An exotic atom with one p̄ and four π⁻ around a charge 10

One p̄ and four π⁻, with masses rounded to 6.7 and 1, move in the continuum around a fixed point charge, with Coulomb forces alone: H = Σ (pᵢ²/(2mᵢ) − 10/rᵢ) + Σ 1/rᵢⱼ. The π⁻ are bosons. Bound the lowest energy E.

Final and intermediate bounds are rounded outwards (lower ones down, upper ones up). Gaps come from the printed bounds.

1. No repulsion. The 1s orbitals have exponents 67 and 10 and energies −335 and −50, so E ≥ −335 − 4·50 = −535.

2. Pair projections. By Cauchy–Schwarz, 1/rᵢⱼ is at least 1/⟨rᵢⱼ⟩ times the projector on both being in 1s. For 1s exponents a and b, ⟨r⟩ = 3/(2a) + 3/(2b) − (3a² + 7ab + 3b²)/(2(a + b)³). With lengths in units of 1/10:
p̄π⁻: ⟨r⟩ = 3/13.4 + 3/2 − (3·6.7² + 7·6.7 + 3·1²)/(2·7.7³) ≤ 1.522, and 10/1.522 ≥ 6.570
π⁻π⁻: ⟨r⟩ = 35/16 ≤ 2.188, and 10/2.188 ≥ 4.570
Leaving 1s costs at least 251.25 for p̄ and 37.5 for π⁻. The projectors commute, so it's enough to list the extra energy by how many of each species stay in 1s:
(1, 4): 4·6.570 + 6·4.570 = 53.7
(1, 3): 37.5 + 3·6.570 + 3·4.570 = 70.92
(0, 4): 251.25 + 6·4.570 = 278.67
In all other cases the excitations alone cost more than the first row. The least is at (1, 4), so E ≥ −535 + 53.7 = −481.3.

3. A trial state. The orbital e^(−ar) has ⟨p²⟩ = a² and ⟨1/r⟩ = a, and repels e^(−br) by ab(a² + 3ab + b²)/(a + b)³. Use e^(−67r) for p̄ and e^(−8r) for π⁻.
p̄: 67²/13.4 − 10·67 = −335
π⁻: 8²/2 − 10·8 = −48
p̄π⁻: ⟨1/r⟩ = 67·8·(67² + 3·67·8 + 8²)/75³ ≤ 7.828
π⁻π⁻: ⟨1/r⟩ = 5·8/8 = 5
E ≤ −335 − 4·48 + 4·7.828 + 6·5 ≤ −465.68.

Result: −481.3 ≤ E ≤ −465.68. The gap is 22.5% of the trial energy's rise above step 1, 69.32. The trial orbitals correspond to charges of about 10.0 for p̄ and 8.00 for π⁻.

Second case. One p̄ and four π⁻, with masses rounded to 6.7 and 1, move in the continuum around a fixed point charge, with Coulomb forces alone: H = Σ (pᵢ²/(2mᵢ) − 12/rᵢ) + Σ 1/rᵢⱼ.

1. No repulsion. The 1s orbitals have exponents 80.4 and 12 and energies −482.4 and −72, so E ≥ −482.4 − 4·72 = −770.4.

2. Pair projections. With lengths in units of 1/12:
p̄π⁻: ⟨r⟩ = 3/13.4 + 3/2 − (3·6.7² + 7·6.7 + 3·1²)/(2·7.7³) ≤ 1.522, and 12/1.522 ≥ 7.88
π⁻π⁻: ⟨r⟩ = 35/16 ≤ 2.188, and 12/2.188 ≥ 5.48
Leaving 1s costs at least 361.8 for p̄ and 54 for π⁻.
(1, 4): 4·7.88 + 6·5.48 = 64.4
(1, 3): 54 + 3·7.88 + 3·5.48 = 94.08
(0, 4): 361.8 + 6·5.48 = 394.68
In all other cases the excitations alone cost more than the first row. The least is at (1, 4), so E ≥ −770.4 + 64.4 = −706.

3. A trial state. Use e^(−80r) for p̄ and e^(−10r) for π⁻.
p̄: 80²/13.4 − 12·80 ≤ −482.3
π⁻: 10²/2 − 12·10 = −70
p̄π⁻: ⟨1/r⟩ = 80·10·(80² + 3·80·10 + 10²)/90³ ≤ 9.77
π⁻π⁻: ⟨1/r⟩ = 5·10/8 = 6.25
E ≤ −482.3 − 4·70 + 4·9.77 + 6·6.25 ≤ −685.7.

Result: −706 ≤ E ≤ −685.7. The gap is 24.0% of the trial energy's rise above step 1, 84.7. The trial orbitals correspond to charges of about 11.9 for p̄ and 10.0 for π⁻.

Third case. Two p̄ and three π⁻, with masses rounded to 6.7 and 1, move in the continuum around a fixed point charge, with Coulomb forces alone: H = Σ (pᵢ²/(2mᵢ) − 8/rᵢ) + Σ 1/rᵢⱼ. The p̄ are spin-½ fermions.

1. No repulsion. The 1s orbitals have exponents 53.6 and 8 and energies −214.4 and −32, so E ≥ −2·214.4 − 3·32 = −524.8.

2. Pair projections. With lengths in units of 1/8:
p̄p̄: ⟨r⟩ = 35/(16·6.7) ≤ 0.3265, and 8/0.3265 ≥ 24.50
p̄π⁻: ⟨r⟩ = 3/13.4 + 3/2 − (3·6.7² + 7·6.7 + 3·1²)/(2·7.7³) ≤ 1.522, and 8/1.522 ≥ 5.25
π⁻π⁻: ⟨r⟩ = 35/16 ≤ 2.188, and 8/2.188 ≥ 3.65
Leaving 1s costs at least 160.8 for p̄ and 24 for π⁻.
(2, 3): 24.50 + 6·5.25 + 3·3.65 = 66.95
(2, 2): 24 + 24.50 + 4·5.25 + 3.65 = 73.15
(2, 1): 2·24 + 24.50 + 2·5.25 = 83
(1, 3): 160.8 + 3·5.25 + 3·3.65 = 187.5
In all other cases the excitations alone cost more than the first row. The least is at (2, 3), so E ≥ −524.8 + 66.95 ≥ −457.9.

3. A trial state. Use e^(−51r) for p̄ and e^(−5.5r) for π⁻, with opposite spins for the two p̄.
p̄: 51²/13.4 − 8·51 ≤ −213.8
π⁻: 5.5²/2 − 8·5.5 ≤ −28.8
p̄p̄: ⟨1/r⟩ = 5·51/8 ≤ 31.88
p̄π⁻: ⟨1/r⟩ = 51·5.5·(51² + 3·51·5.5 + 5.5²)/56.5³ ≤ 5.41
π⁻π⁻: ⟨1/r⟩ = 5·5.5/8 ≤ 3.44
E ≤ −2·213.8 − 3·28.8 + 31.88 + 6·5.41 + 3·3.44 ≤ −439.3.

Result: −457.9 ≤ E ≤ −439.3. The gap is 21.8% of the trial energy's rise above step 1, 85.5. The trial orbitals correspond to charges of about 7.61 for p̄ and 5.50 for π⁻.

Fourth case. Two p̄ and three π⁻, with masses rounded to 6.7 and 1, move in the continuum around a fixed point charge, with Coulomb forces alone: H = Σ (pᵢ²/(2mᵢ) − 10/rᵢ) + Σ 1/rᵢⱼ. The p̄ are spin-½ fermions.

1. No repulsion. The 1s orbitals have exponents 67 and 10 and energies −335 and −50, so E ≥ −2·335 − 3·50 = −820.

2. Pair projections. With lengths in units of 1/10:
p̄p̄: ⟨r⟩ = 35/(16·6.7) ≤ 0.3265, and 10/0.3265 ≥ 30.62
p̄π⁻: ⟨r⟩ = 3/13.4 + 3/2 − (3·6.7² + 7·6.7 + 3·1²)/(2·7.7³) ≤ 1.522, and 10/1.522 ≥ 6.57
π⁻π⁻: ⟨r⟩ = 35/16 ≤ 2.188, and 10/2.188 ≥ 4.57
Leaving 1s costs at least 251.2 for p̄ and 37.5 for π⁻.
(2, 3): 30.62 + 6·6.57 + 3·4.57 = 83.75
(2, 2): 37.5 + 30.62 + 4·6.57 + 4.57 = 98.97
(2, 1): 2·37.5 + 30.62 + 2·6.57 = 118.76
(1, 3): 251.2 + 3·6.57 + 3·4.57 = 284.62
In all other cases the excitations alone cost more than the first row. The least is at (2, 3), so E ≥ −820 + 83.75 = −2945/4 ≥ −736.3.

3. A trial state. Use e^(−65r) for p̄ and e^(−7.5r) for π⁻, with opposite spins for the two p̄.
p̄: 65²/13.4 − 10·65 ≤ −334.7
π⁻: 7.5²/2 − 10·7.5 ≤ −46.8
p̄p̄: ⟨1/r⟩ = 5·65/8 ≤ 40.63
p̄π⁻: ⟨1/r⟩ = 65·7.5·(65² + 3·65·7.5 + 7.5²)/72.5³ ≤ 7.35
π⁻π⁻: ⟨1/r⟩ = 5·7.5/8 ≤ 4.69
E ≤ −2·334.7 − 3·46.8 + 40.63 + 6·7.35 + 3·4.69 = −711.

Result: −736.3 ≤ E ≤ −711. The gap is 23.2% of the trial energy's rise above step 1, 109. The trial orbitals correspond to charges of about 9.70 for p̄ and 7.50 for π⁻.